Bounds on the magnetization curve of the spin-1/2 Heisenberg antiferromagnet on a partly bond-decorated martini lattice, J = (1, 3/4, 1)

Spins 1/2 sit on the infinite martini lattice with an extra site on each bond of one kind. Its 2D cell has seven sites (A1 to A3, B, C1 to C3), and C1(0,1) is C1 shifted by (0,1) cells. Each cell's nine bonds form three symmetry classes:
class 1, J₁ = 1: A1–A2, A1–A3, A2–A3 (original bonds, making triangles)
class 2, J₂ = 3/4: A1–C1, A2–C2, A3–C3 (making dimers)
class 3, J₃ = 1: B–C1(0,1), B–C2(1,0), B–C3 (making three-arm stars)
H = Σ J Sᵢ·Sⱼ − h Σ Sᶻᵢ counts each bond once, with ħ = 1. Bound the ground-state energy per site e at every h ≥ 0, and the field h* at which all spins become polarized.

Decimal bounds and ranges are rounded outwards (lower ends down, upper ends up). Gaps and the trial energy's size come from the rounded bounds.

Let c₁, c₂, c₃ be the mean of ⟨S·S⟩ over each class, and m that of ⟨Sᶻ⟩, which by site letter is m = (3/7)m(A) + (1/7)m(B) + (3/7)m(C). Then e = (3/7)c₁ + (9/28)c₂ + (3/7)c₃ − hm. A piece with total spin T has Tᶻ ≤ T, so any rising line under its levels, plotted against T, is an operator inequality in Tᶻ. Averaged over the piece's symmetry copies, it holds for these means in any state. S₁, S₂, … are a piece's spins as listed, and a sum of spins shares its letter with its quantum number.

The bond A1–A2 has levels −3/4, 1/4 at T = 0, 1, so c₁ ≥ max[−3/4, 2m(A) − 3/4].
The bond A1–C1 likewise gives c₂ ≥ max[−3/4, m(A) + m(C) − 3/4].
The bond B–C1(0,1) likewise gives c₃ ≥ max[−3/4, m(B) + m(C) − 3/4].
(a) On the triangle {A1, A2, A3}, T = S₁+S₂+S₃ gives S₁·S₂ + S₁·S₃ + S₂·S₃ = (1/2)T(T+1) − 9/8. Its lowest level for each T is −3/4, 3/4 at T = 1/2, 3/2, and Tᶻ averages to 3m(A). So
  3c₁ ≥ max[−3/4, (9/2)m(A) − 3/2].
(b) On the three-arm star {B, C3, C1(0,1), C2(1,0)}, K = S₂+S₃+S₄ and T = S₁+K give S₁·K = (1/2)T(T+1) − (1/2)K(K+1) − 3/8. Its lowest level for each T is −3/4, −5/4, 3/4 at T = 0, 1, 2, and Tᶻ averages to m(B) + 3m(C). So
  3c₃ ≥ max[−5/4, 2m(B) + 6m(C) − 13/4].
(c) On the two-arm star {C1, A1, B(0,−1)}, K = S₂+S₃ and T = S₁+K give S₁·K = (1/2)T(T+1) − (1/2)K(K+1) − 3/8. Its lowest level for each T is −1, 1/2 at T = 1/2, 3/2, and Tᶻ averages to m(A) + m(B) + m(C). So
  c₂ + c₃ ≥ max[−1, (3/2)m(A) + (3/2)m(B) + (3/2)m(C) − 7/4].

Minimizing e under these, with c₁ ≤ 1/4, c₂ ≤ 1/4, c₃ ≤ 1/4, |m(A)| ≤ 1/2, |m(B)| ≤ 1/2 and |m(C)| ≤ 1/2, gives a broken line:
h | optimal c₁, c₂, c₃ | optimal m(A), m(B), m(C) | e ≥
0 to 9/8 | −1/4, −7/12, −5/12 | 1/6, 1/3, 0 | −53/112 − (5/42)h
9/8 to 9/4 | −1/4, −1/4, −5/12 | 1/6, 0, 1/3 | −41/112 − (3/14)h
9/4 to 19/8 | 1/4, 1/12, −5/12 | 1/2, 0, 1/3 | −5/112 − (5/14)h
above 19/8 | 1/4, 1/4, 1/4 | 1/2, 1/2, 1/2 | 33/112 − (1/2)h
As e is concave in h, and its slope is at least −1/2, only the corners need proof, each by a positive combination of the inequalities:
  h = 0: e = (3/7)c₁ + (3/28)c₃ + (9/28)(c₂ + c₃) ≥ −3/28 − 5/112 − 9/28 = −53/112
  h = 9/8: e = (9/28)(c₂ − m(A) − m(C)) + (9/56)(c₃ − m(B) − m(C)) + (9/28)c₁ + (3/56)(2c₁ − 3m(A)) + (15/56)c₃ ≥ −27/112 − 27/224 − 9/112 − 3/56 − 25/224 = −17/28
  h = 9/4: e = (9/28)(c₂ − m(A) − m(C)) + (9/56)(c₃ − m(B) − m(C)) + (3/14)(2c₁ − 3m(A)) + (3/112)c₃ + (9/112)(3c₃ − 2m(B) − 6m(C)) ≥ −27/112 − 27/224 − 3/14 − 5/448 − 117/448 = −95/112
  h = 19/8: e = (3/28)(c₁ − 2m(A)) + (9/28)(c₂ − m(A) − m(C)) + (9/56)(c₃ − m(B) − m(C)) + (9/56)(2c₁ − 3m(A)) + (5/56)(3c₃ − 2m(B) − 6m(C)) ≥ −9/112 − 27/112 − 27/224 − 9/56 − 65/224 = −25/28

Trial states give upper bounds. In the cone state the spins have azimuth 0° at A1, 120° at A2, 240° at A3, 240° at B, 180° at C1, 300° at C2, 60° at C3, advancing by 120° and 240° per cell along the axes, and one polar angle θ. So e ≤ −(27/112) sin²θ + (33/112) cos²θ − (1/2)h cos θ, which is least at cos θ = (7/15)h, up to 1.
State 1 has each class-2 bond at its lowest level with T = Tᶻ = 0, and the other spins up: c₁ = 0, c₂ = −3/4, c₃ = 0 and m = 1/14, so e ≤ −27/112 − (1/14)h.
State 2 has each class-1 triangle at its lowest level with T = Tᶻ = 1/2, shared equally by its sites, and the other spins up: c₁ = −1/4, c₂ = 1/12, c₃ = 1/4 and m = 5/14, so e ≤ 3/112 − (5/14)h.
State 3 has all spins up: c₁ = 1/4, c₂ = 1/4, c₃ = 1/4 and m = 1/2, so e ≤ 33/112 − (1/2)h.

The pieces are added one at a time below. Gaps are relative to 0.241, the size of the trial energy at h = 0. The last column is what the inequalities allow once e is at most the trial energy, before that is rounded.
h | e ≥ from bonds | with (a) | with (b) | with (c) | e ≤ | gap | m over its saturated value
0 | −0.884 | −0.670 | −0.527 | −0.474 | −0.241 (state 1) | 97% | ≤ 0.54
0.5 | −0.884 | −0.682 | −0.563 | −0.533 | −0.276 (state 1) | 107% | ≤ 0.66
1 | −0.884 | −0.694 | −0.599 | −0.593 | −0.357 (cone) | 98% | ≤ 0.78
1.5 | −0.938 | −0.777 | −0.688 | −0.688 | −0.508 (state 2) | 75% | 0.04 to 0.88
2 | −1.009 | −0.884 | −0.795 | −0.795 | −0.707 (cone) | 37% | 0.23 to 0.99

Above h = 19/8 the lower bound equals the polarized state's energy, so h* ≤ 19/8. The cone is lower than that state up to h = 15/7. Small tilts εu, with u = 3, −5, 3, 8, −4, 4, −4 on A1, A2, A3, B, C1, C2, C3 and reversed with each step along the first axis, do better. As Σ(uᵢ − uⱼ)² is 128, 179 and 432 by class, they change a cell's energy by ε²/2 times hΣSᵢuᵢ² − ΣJSᵢSⱼ(uᵢ − uⱼ)² = (155/2)h − 2777/16, which is negative for h < 2777/1240. So 2.239 ≤ h* ≤ 2.375.